He⁺ at 1 bohr from a dielectric, m = 1: finding a lower bound with a short, complete proof

An electron is kept in z > 0 by a hard wall, and is at distance b from a nucleus B of charge 2, fixed on the z axis at z = 1. Its distance from B's mirror image A is a. The medium behind the wall gives each charge an image of −0.2 times that charge. E is the lowest level with angular momentum 1 about the z axis. In atomic units, without the constant Coulomb energy between A and B,
  H = −∇²/2 + V, with V = 2/(5a) − 2/b − 1/(20z).
A large variational calculation gives a computed E, which guides the searches but is not used in the proofs. The task is to prove a lower bound without a basis set, and to find an upper bound.

Use the prolate spheroidal coordinates λ = (a + b)/2 and μ = (a − b)/2, and let p = λ² − μ², so that λ ≥ 1, 0 ≤ μ ≤ 1 and V = −1/(20λμ) − 8λ/(5p) − 12μ/(5p). The lowest state is unique and has no nodes beyond those that its symmetry forces, so it is χ times a function of λ and μ, where χ = x + iy. As ∇²χ = 0, ∇²(χf) = χΔf, where Δf = ∇²f + 2∇χ·∇f/χ. Then
  |∇λ|² = (λ² − 1)/p, |∇μ|² = (1 − μ²)/p, ∇λ·∇μ = 0, Δλ = 4λ/p, Δμ = −4μ/p.

The local energy of φ = χ exp(−S) is
  W = Hφ/φ = V + ΔS/2 − |∇S|²/2.
For any state ψ of this form, integration by parts gives ⟨ψ|H − W|ψ⟩ = ∫|∇ψ − ψ∇φ/φ|²/2 ≥ 0, so E ≥ inf W (Barta's inequality). Here S must be finite inside the region. It may have cusps, but no kink across a surface, which would add a delta function to W. To be checked by hand, the proof must be short, so allow at most 30 terms in the numerator of W minus a constant, as one fraction in λ and μ. Limits are for ε → 0⁺. Proved bounds are rounded outwards, the window comes from the printed bounds, and its percentage is rounded up.

A beam search adds simple terms to S one at a time, within that limit, with constants sized from the variational calculation. At each step it keeps up to three forms of S, judged by their gap to the computed E and the length of the numerator, and in all it tries about 200. The steps below retrace the start of the winning form, and show in hindsight that all but the last fall short of the final bound. Each new term is compared with others that are picked afterwards, from those that do clearly worse, or from the best few of those that are too long for the search.

Start with S = αλ + βμ + γ ln(λμ), for which
  W = −γ(λ² − 1)/(2λ²p) − γ(1 − μ²)/(2μ²p) − 1/(20λμ) + 2(5α − 4)λ/(5p) − 2(5β + 6)μ/(5p) − (γ/λ + α)²(λ² − 1)/(2p) − (1 − μ²)(γ/μ + β)²/(2p).
A search over simple configurations finds a few that bound inf W from above.
  At λ = 1/ε + 1, μ = ε (far away), W tends to W₁ = −α²/2 − γ²/2 − γ/2 − 1/20.
  At λ = 1, μ = 0.5 (between A and B, 0.50 from B), W is W₂ = −β²/2 − 2βγ − 2γ² + 8α/3 − 4β/3 − 2γ − 23/6.
So inf W ≤ 2W₁/3 + W₂/3 = −α²/3 − β²/6 − 2βγ/3 − γ² + 8α/9 − 4β/9 − γ − 59/45 = −223/540 − (3α − 4)²/27 − (3β + 6γ + 4)²/54 − (6γ + 1)²/108. Whatever the coefficients, that is at most −0.41.

Some candidates for a term δf, with all the coefficients optimized (computed):
  f | terms in the numerator | best δ | inf W
  ln(1 + μ²) | 27 | 1.0 | −0.385
  λ² | 13 | no gain (meaning under about 1% of what is left to gain)
  ln(λ) | 11 | 0.64 | −0.289
  1/(2 + λ − μ) | 50 | −2.5 | −0.347
  μ³ | 14 | 0.039 | −0.458
  1/(2 + λ + μ) | 50 | −5.1 | −0.351
  μ/λ² | 19 | −0.57 | −0.370
The winning form has f = ln(λ), for which Δf = (1/λ² + 3)/p, so that S = αλ + βμ + γ ln(λμ) + δ ln(λ).
The winning form has two more terms, ln(2 + μ) and λμ, which raise inf W to about −0.2711 (computed). But no short proof is found beyond this step, so stop here.
This step's optimum has α ≈ 0.718, β ≈ −0.641, γ ≈ −0.745 and δ ≈ 0.641. To leave room to round the coefficients, aim for E ≥ −0.29. No short proof of that is found, so settle for E ≥ −0.3. The best bound proved along the way is E ≥ −0.273, with S = 7λ/10 − 63μ/40 − 39 ln(λμ)/40 + 4 ln(λ)/5 + 3 ln(2 + μ) + λμ/40, but its proof is not short enough to check by hand.

Round the coefficients to fractions one at a time, optimizing the rest again. Repeat with larger denominators, and keep the shortest proof found. With S = 11λ/15 − 3μ/5 − 23 ln(λμ)/30 + 2 ln(λ)/3,
  ∂S/∂λ = 11/15 − 1/(10λ)
  ∂S/∂μ = −23/(30μ) − 3/5
  ΔS = −(3/λ² − 23/μ² − 60 − 88λ − 72μ)/(30p)
Multiply W + 0.3 by D = 1800λ²μ²(λ² − μ²), which is positive, one part at a time:
  D(V + 0.3) = −90λ³μ + 90λμ³ − 2880λ³μ² − 4320λ²μ³ + 540λ⁴μ² − 540λ²μ⁴
  DΔS/2 = 690λ² − 90μ² + 1800λ²μ² + 2640λ³μ² + 2160λ²μ³
  D|∇S|²/2 = μ²(22λ − 3)²(λ² − 1) + λ²(1 − μ²)(23 + 18μ)²
    = 529λ² − 9μ² + 828λ²μ + 132λμ² − 680λ²μ² − 132λ³μ² − 828λ²μ³ + 484λ⁴μ² − 324λ²μ⁴
  N = D(W + 0.3) = 161λ² − 81μ² − 828λ²μ − 132λμ² − 90λ³μ + 2480λ²μ² + 90λμ³ − 108λ³μ² − 1332λ²μ³ + 56λ⁴μ² − 216λ²μ⁴
Put λ = 1 + v, with 0 ≤ μ ≤ 1 and v ≥ 0. Then
  N = 161 − 918μ + 322v + 2215μ² − 1926μv + 161v² − 1242μ³ + 4728μ²v − 1098μv² − 216μ⁴ − 2574μ³v + 2492μ²v² − 90μv³ − 432μ⁴v − 1332μ³v² + 116μ²v³ − 216μ⁴v² + 56μ²v⁴
    = (1 − μ)(2 − 7μ)²(90 + 10μ + 186v + 18μv + 87v²)/3 + 9v(4 − 5μv)²/2 + 45v²(1 − μv)² + (1 − μ²)(123 + 86μ + 158μ² + 414μ²v + 648μ²v²)/3 + 2v + 34μv + 8μ²v + 10μv² + 2μ³v + 43μ²v² + 89μ³v² + 7μ²v³/2 + 11μ²v⁴
In the final forms, every term is a product of squares and of factors that are nonnegative in the allowed ranges, so W ≥ −0.3 everywhere, and E ≥ −0.3.

For an upper bound, try ψ = χP exp(−S), with S = αλ and P equal to (λμ) times a polynomial. With the parameters optimized (computed), a constant polynomial gives −0.2617.
For one more term in it, 10 candidates are tried. The best, and a few of those that do clearly worse, would give:
  λμ²: −0.2635
  μ²: −0.2641
  μ³: −0.2640
  λ²: −0.2629
  λ³: −0.2643
Keep λ³.

Take S = 5λ/4 and P = λμ(61 + λ³). By the variational principle E ≤ ⟨WP² + |∇P|²/2⟩/⟨P²⟩, where ⟨X⟩ is the mean of X with weight |χ|² exp(−2S). Here
  W = V + ΔS/2 − |∇S|²/2 = −(8p/(λμ) − 125 − 144λ + 384μ + 125λ²)/(160p)
  P² = 3721λ²μ² + 122λ⁵μ² + λ⁸μ²
  |∇P|²/2 = (3721λ² − 3721μ² + 122λ⁵ − 488λ³μ² + 366λ⁵μ² + λ⁸ − 16λ⁶μ² + 15λ⁸μ²)/(2p)
The volume element times |χ|² is proportional to (1 − μ²)(λ² − 1)(λ² − μ²), with μ from 0 to 1 and λ from 1 to ∞. Every integrand is then a polynomial times exp(−kλ), and the integrals Aₙ of λⁿ exp(−kλ) obey Aₙ = A₀ + nAₙ₋₁/k.
With the exact means, ⟨P²⟩ ≈ 14597 and ⟨WP² + |∇P|²/2⟩ ≈ −3852.0, which proves E ≤ −0.2638.

Together, −0.3 ≤ E ≤ −0.2638, a window of 0.0362. The continuum for this symmetry starts at −0.00125, so the state is bound, and the window is at most 14% of its binding energy.